Quenched free energy of a disordered frustrated Ising chain

Ising spins ± sit on an infinite chain. A step adds a spin, with weight x if it equals the last one, times y if it differs from the one before that. Steps are independently of type A with y = 4 or B with y = 3, with probabilities 3/4 and 1/4, and x = 3 throughout. Bound γ = lim ⟨ln Z⟩/N = −βf per step.

Bounds are rounded outwards (lower ones down, upper ones up), as are the least and greatest ratios below. Gaps come from the printed numbers.

The state is the last two spins, equal or not. From the old state (row) to the new (column), the transfer matrices are A = [3 4; 12 1] and B = [3 3; 9 1].

By Jensen, averaging Z itself bounds γ from above: (3/4)A + (1/4)B = [12 15; 45 4]/4 has the characteristic polynomial 16λ² − 64λ − 627 and top eigenvalue (8 + √691)/4 ≈ 8.5717, so γ ≤ 2.1485. Multiplying each type's matrix by some c > 0 only adds ⟨ln c⟩ to γ, but can improve this annealed bound (Morita). Annealing shifts the types' frequencies to 0.787 and 0.213, and c = (4, 5) counters that. It gives [51 63; 189 17]/4, with eigenvalue (17 + √3049)/2 ≈ 36.1089, and subtracting (3/4) ln 4 + (1/4) ln 5 leaves γ ≤ 2.1445. Such weights on runs of 2, 3 and 4 steps give 2.1444444, 2.1444444 and 2.1444444. From below, ln Z is convex in the entries' logarithms, so each entry may be replaced by its geometric mean: [3 3.72242; 11.1673 1] has eigenvalue 8.5245, and γ ≥ 2.1429.

End the product of matrices with the column e = (2, 3), which doesn't change γ. A step M after the k steps W multiplies Z by a weighted mean of the ratios of WMe's components to We's, whatever came earlier. So the mean logarithms of the least and greatest ratio bound γ.
k = 0: Ae = (18, 27): 9; Be = (15, 21): 7 to 15/2. So (3/4) ln 9 + (1/4) ln 7 ≤ γ ≤ (3/4) ln 9 + (1/4) ln(15/2), or 2.134 ≤ γ ≤ 2.152.
k = 1: AAe = (162, 243): 9; ABe = (129, 201): 43/6 to 67/9; BAe = (135, 189): 9; BBe = (108, 156): 36/5 to 52/7. So (3/4) ln 9 + (3/16) ln(43/6) + (1/16) ln(36/5) ≤ γ ≤ (3/4) ln 9 + (3/16) ln(67/9) + (1/16) ln(52/7), or 2.1405 ≤ γ ≤ 2.1497.
k = 2: AAAe = (1458, 2187): 9; AABe = (1191, 1749): 583/81 to 397/54; ABAe = (1161, 1809): 9; ABBe = (948, 1452): 484/67 to 316/43; BAAe = (1215, 1701): 9; BABe = (990, 1362): 454/63 to 22/3; BBAe = (972, 1404): 9; BBBe = (792, 1128): 94/13 to 22/3. So 2.1416 ≤ γ ≤ 2.1465.
k = 3: AAAAe = (13122, 19683): 9; AAABe = (10569, 16041): 7.248 to 7.335; AABAe = (10719, 15741): 9; AABBe = (8652, 12828): 7.264 to 7.335; ABAAe = (10449, 16281): 9; ABABe = (8418, 13242): 7.250 to 7.321; ABBAe = (8532, 13068): 9; ABBBe = (6888, 10632): 574/79 to 886/121; BAAAe = (10935, 15309): 9; BAABe = (8820, 12468): 196/27 to 7.330; BABAe = (8910, 12258): 9; BABBe = (7200, 9984): 80/11 to 7.331; BBAAe = (8748, 12636): 9; BBABe = (7056, 10272): 196/27 to 856/117; BBBAe = (7128, 10152): 9; BBBBe = (5760, 8256): 80/11 to 344/47. The unrounded ratios give 2.1433 ≤ γ ≤ 2.1460.

Gaps are relative to the plain annealed bound's excess over the last row's midpoint, 0.0041.
k | sequences | γ ≥ | γ ≤ | gap | time
3 | 16 | 2.1433 | 2.1460 | 66% | <0.01 s
4 | 32 | 2.1436 | 2.1451 | 37% | <0.01 s
5 | 64 | 2.14414 | 2.14486 | 18% | <0.01 s
6 | 128 | 2.14422 | 2.14461 | 9.5% | <0.01 s
7 | 256 | 2.14435 | 2.14457 | 5.4% | <0.01 s
8 | 512 | 2.14438 | 2.14449 | 2.7% | <0.01 s
10 | 2,048 | 2.144427 | 2.144458 | 0.76% | 0.01 s
12 | 8,192 | 2.1444395 | 2.1444480 | 0.21% | 0.05 s
14 | 32,768 | 2.1444430 | 2.1444454 | 0.059% | 0.2 s
16 | 131,072 | 2.14444400 | 2.14444467 | 0.016% | 0.7 s

The periodic chain AABA = [3189 1447; 4071 2533] grows at 2.1443 per step, below γ. Long pure stretches, with eigenvalues 9 and 2 + 2√7, give 2.1446, above γ.